Quantum Max Cut on a graph with 7 vertices and 14 edges

On 7 qubits, hᵢⱼ = (1 − SWAPᵢⱼ)/2 projects on a singlet. Bound the top eigenvalue λ of Σ hᵢⱼ over the 14 edges 1–2, 1–7, 2–3, 2–5, 2–7, 3–4, 3–6, 3–7, 4–5, 4–6, 4–7, 5–6, 5–7, 6–7.

Bounds are rounded outwards (lower ones down, upper ones up). Percentages come from the printed bounds, and the share of λ that the matching achieves is rounded down.

Any state's score bounds λ from below. A maximum cut, {1,3,5,7} | {2,4,6}, misses 1–7, 3–7, 4–6, 5–7, and scores 10/2 as a product state. Singlets on the matching 1–7, 3–6, 4–5 leave 1/4 on the other edges, and score 3 + 11/4 = 5.75.

From above, a star of d edges has Σh ≤ (d+1)/2, so the positive parts of 2⟨h⟩ − 1 form a fractional matching. Its dual, yᵢ + yⱼ ≥ 1 with y = 1/2 on every vertex, gives λ ≤ (14 + 3.5)/2 = 8.75.

Squares of Hermitian operators are nonnegative, and expand by h² = h and {hᵢⱼ, hᵢₖ} = (hᵢⱼ + hᵢₖ − hⱼₖ)/2. Images are under the 4 symmetries generated by (4 6) and (3 5).
  (4 − 2(h₁₂ + h₂₃ + h₂₅) − h₂₇)² = 16 − 7(h₁₂ + h₂₃ + h₂₅) − 4h₂₇ − 2(h₁₃ + h₁₅ + h₃₅) − (h₁₇ + h₃₇ + h₅₇), weight 18
  (6 − 3(h₂₃ + h₃₄ + h₃₆) − 2h₃₇)² = 36 − 15(h₂₃ + h₃₄ + h₃₆) − 11h₃₇ − 4.5(h₂₄ + h₂₆ + h₄₆) − 3(h₂₇ + h₄₇ + h₆₇), weight 11, 2 images
  (6 − 3(h₃₄ + h₄₅ + h₄₇) − 4h₄₆)² = 36 − 12(h₃₄ + h₄₅ + h₄₇) − 14h₄₆ − 4.5(h₃₅ + h₃₇ + h₅₇) − 6(h₃₆ + h₅₆ + h₆₇), weight 5, 2 images
  (8 − 3(h₁₇ + h₃₇ + h₅₇) − 4(h₄₇ + h₆₇))² = 64 − 18(h₁₇ + h₃₇ + h₅₇) − 22(h₄₇ + h₆₇) − 4.5(h₁₃ + h₁₅ + h₃₅) − 6(h₁₄ + h₁₆ + h₃₄ + h₃₆ + h₄₅ + h₅₆) − 8h₄₆, weight 6
  (3 − 2(h₁₂ + h₁₇ + h₂₇))² = 9 − 6(h₁₂ + h₁₇ + h₂₇), weight 27
The weighted sum is ≥ 0, with constant 18×16 + 2×11×36 + 2×5×36 + 6×64 + 27×9 = 2067. Dropping non-edges, each coefficient of −h should reach 291:
  1–2: 18×7 + 27×6 = 288, short by 3
  1–7: 18×1 + 6×18 + 27×6 = 288, short by 3
  2–3, 2–5: 18×7 + 11×15 = 291
  2–7: 18×4 + 2×11×3 + 27×6 = 300
  3–4, 3–6, 4–5, 5–6: 11×15 + 5×12 + 5×6 + 6×6 = 291
  3–7, 5–7: 18×1 + 11×11 + 2×5×4.5 + 6×18 = 292
  4–6: 2×11×4.5 + 2×5×14 + 6×8 = 287, short by 4
  4–7, 6–7: 2×11×3 + 5×12 + 5×6 + 6×22 = 288, short by 3 each
Since h ≤ 1, λ ≤ (2067 + 16)/291 < 7.1581.

Diagonalization certifies 6.71683 ≤ λ ≤ 6.71684. Measured from the lower end, the stars are 30% off and these squares 6.6%. At level k of a hierarchy, a semidefinite program finds the best sum of squares of degree-k polynomials in Paulis or swaps:
  Pauli level 1 (12 moments): λ ≤ 8.6787, 29% off
  swap level 1 (53 moments): λ ≤ 6.8267, 1.6% off
  Pauli level 2 (53 moments): λ ≤ 6.7768, 0.89% off
  swap level 2 (89 moments, 0.5 s): λ ≤ 6.71684, <0.001% off

Uncertified ⟨h⟩ at swap level 1 (in brackets, the top eigenstate), for one edge of each symmetry class: 0.57 (0.38) on 1–2, 0.67 (0.69) on 1–7, 0.66 (0.69) on 2–3, 0.22 (0.34) on 2–7, 0.60 (0.61) on 3–4, 0.27 (0.22) on 3–7, 0.15 (0.00) on 4–6, 0.47 (0.52) on 4–7. The relaxation puts 7.718 on the 21 pairs within {1…7}, where a total spin ≥ 1/2 allows (7 − 1)(7 + 3)/8 = 7.5. That constraint alone gives 6.7313, closing 87% of the gap. Summed before rounding, the relaxation puts 4.043 on 3–4, 3–6, 3–7, 4–5, 4–6, 4–7, 5–6, 5–7, 6–7, whose top eigenvalue is ≈ 4.000. That constraint alone gives 6.8211, closing 5% of the gap.

Total spin 7/2 scores 0. For each lower total spin S, the top eigenvalue, and its bound from swap level 1 with ⟨hS²⟩ = S(S+1)⟨h⟩ imposed:
  S = 5/2, irrep [6,1], dimension 7 − 1 = 6: 3.5; bound 3.501
  S = 3/2, irrep [5,2], dimension 21 − 7 = 14: x/2 ≈ 5.618, where x² − 18x + 76 = 0; bound 5.619
  S = 1/2, irrep [4,3], dimension 35 − 21 = 14: x/2 ≈ 6.717, where x³ − 32x² + 331x − 1096 = 0; bound 6.725
Only S = 1/2 has a bound reaching λ.

By the printed squares alone, the matching achieves 5.75/7.1581 ≥ 80.3% of λ.